Where are the electrons of Sn⁴⁴⁺?

Sn⁴⁴⁺ (carbon-like tin) has 6 electrons and a fixed nucleus, with H = Σᵢ(−½∇ᵢ² − 50/rᵢ) + W (continuum, nonrelativistic, atomic units), where W sums 1/rᵢⱼ over 15 pairs. Let n count the electrons within R of the nucleus. Bound ⟨n⟩ in an exact ground state, of energy E, for R = 0.049, 0.11 and 0.14 bohr.

Bounds are rounded outwards (lower ones down, upper ones up). The gap and percentages come from the printed numbers.

The Hartree–Fock determinant 1s² 2s² 2p² ³P gives E ≤ −3589.9. So for any number t, a lower bound L on H + tn gives, in the ground state, t⟨n⟩ ≥ L − E ≥ L + 3589.9. Smearing the 6 electrons to Gaussians of width s lowers their repulsion, and their difference from a screening charge (charges q shaped like exp(−r²/a²)) has a positive Coulomb energy. Dropping that square gives Onsager's inequality W ≥ Σᵢu(rᵢ) − D, with u(r) = maxₛ[Σq erf(r/√(a² + s²))/r − 1/(√(2π)s)] and D = ΣΣqq′/√(π(a² + a′²)). That leaves independent electrons, whose lowest levels we add up. At t = 0, (q, a) = (1.29, 0.029), (1.57, 0.06), (3.11, 0.13) gives D ≤ 175.73 (the unrounded sum of self-energies near 22.9, 16.4, 29.7 and cross terms near 34.3, 34.0, 38.5). At a few radii, with one term for each Gaussian and the smeared electron's self-energy last, adding the terms as rounded:

r | best s | u(r) | screened charge 50 − ru
0.02 | 0.024 | 35.3 + 26.6 + 26.3 − 16.6 = 71.6 | 48.6
0.05 | 0.035 | 22.7 + 21.7 + 24.9 − 11.4 = 57.9 | 47.1
0.1 | 0.059 | 12.5 + 14.2 + 21.1 − 6.8 = 41.0 | 45.9
0.2 | 0.11 | 6.4 + 7.7 + 14.0 − 3.6 = 24.5 | 45.1

Lower bounds on the filled levels of −½∇² − 50/r + u are 1s² −1183.11, 2s² −274.11, 2p² −269.56, so E ≥ −3453.56 − 175.73 ≥ −3629.3. That gap, 39.4 or 1.1% of the upper bound's size, gets divided by t, so t can't be small, while a large t distorts the atom.

The term tn is a barrier of radius R for t > 0, which bounds the count from below, and a well for t < 0, which bounds it from above. The screening is refitted each time. The table has the best t of a round series, and, if that gives information, a smaller and a larger one.

R | t | L | count
0.049 | 150 | −3334.5 | ≥ 1.70
0.049 | 300 | −3052.2 | ≥ 1.79
0.049 | 700 | −2385.3 | ≥ 1.72
0.049 | −100 | −3833.9 | ≤ 2.44
0.049 | −200 | −4058.8 | ≤ 2.35
0.049 | −500 | −4815.9 | ≤ 2.46
0.11 | 50 | −3435.4 | ≥ 3.09
0.11 | 100 | −3256.8 | ≥ 3.33
0.11 | 200 | −2944.2 | ≥ 3.22
0.11 | −50 | −3847.5 | ≤ 5.16
0.11 | −100 | −4087.7 | ≤ 4.98
0.11 | −200 | −4595.7 | ≤ 5.03
0.14 | 50 | −3391.3 | ≥ 3.97
0.14 | 100 | −3172.8 | ≥ 4.17
0.14 | 200 | −2811.9 | ≥ 3.89
0.14 | −70 | −3992.5 | ≤ 5.76
0.14 | −150 | −4435.1 | ≤ 5.64
0.14 | −300 | −5289.6 | ≤ 5.67

For the barrier of height 100 and radius 0.14, (q, a) = (1.29, 0.03), (1.5, 0.064), (3.19, 0.16) gives D ≤ 152.28 and, per electron, the lower bounds 1s² −1089.71, 2s² −219.13, 2p² −201.41, so H + tn ≥ −3020.50 − 152.28 ≥ −3172.8. Hence ⟨n⟩ ≥ (−3172.8 + 3589.9)/100 ≥ 4.17. Keeping the screening of t = 0 would give only 4.15.

For the well of depth 150 and radius 0.14, (q, a) = (1.23, 0.029), (2.19, 0.059), (2.57, 0.11) gives D ≤ 205.67 and, per electron, the lower bounds 1s² −1325.30, 2p⁴ −394.69, so H + tn ≥ −4229.36 − 205.67 ≥ −4435.1. Hence ⟨n⟩ ≤ (−4435.1 + 3589.9)/(−150) ≤ 5.64.

Taking the best rows, and that the count lies between 0 and 6:

R | subshells with ⟨r⟩ < R | determinant's count | certified count | enclosed charge 50 − ⟨n⟩
0.049 | 1s | 2.00 | 1.79 to 2.35 | 47.65 to 48.21
0.11 | 1s 2p | 4.00 | 3.33 to 4.98 | 45.02 to 46.67
0.14 | 1s 2s 2p | 4.89 | 4.17 to 5.64 | 44.36 to 45.83

The intervals span 28%, 41% and 30% of the determinant's counts. On average at most 1.83 electrons lie beyond 0.14 bohr, and at least 0.36 do.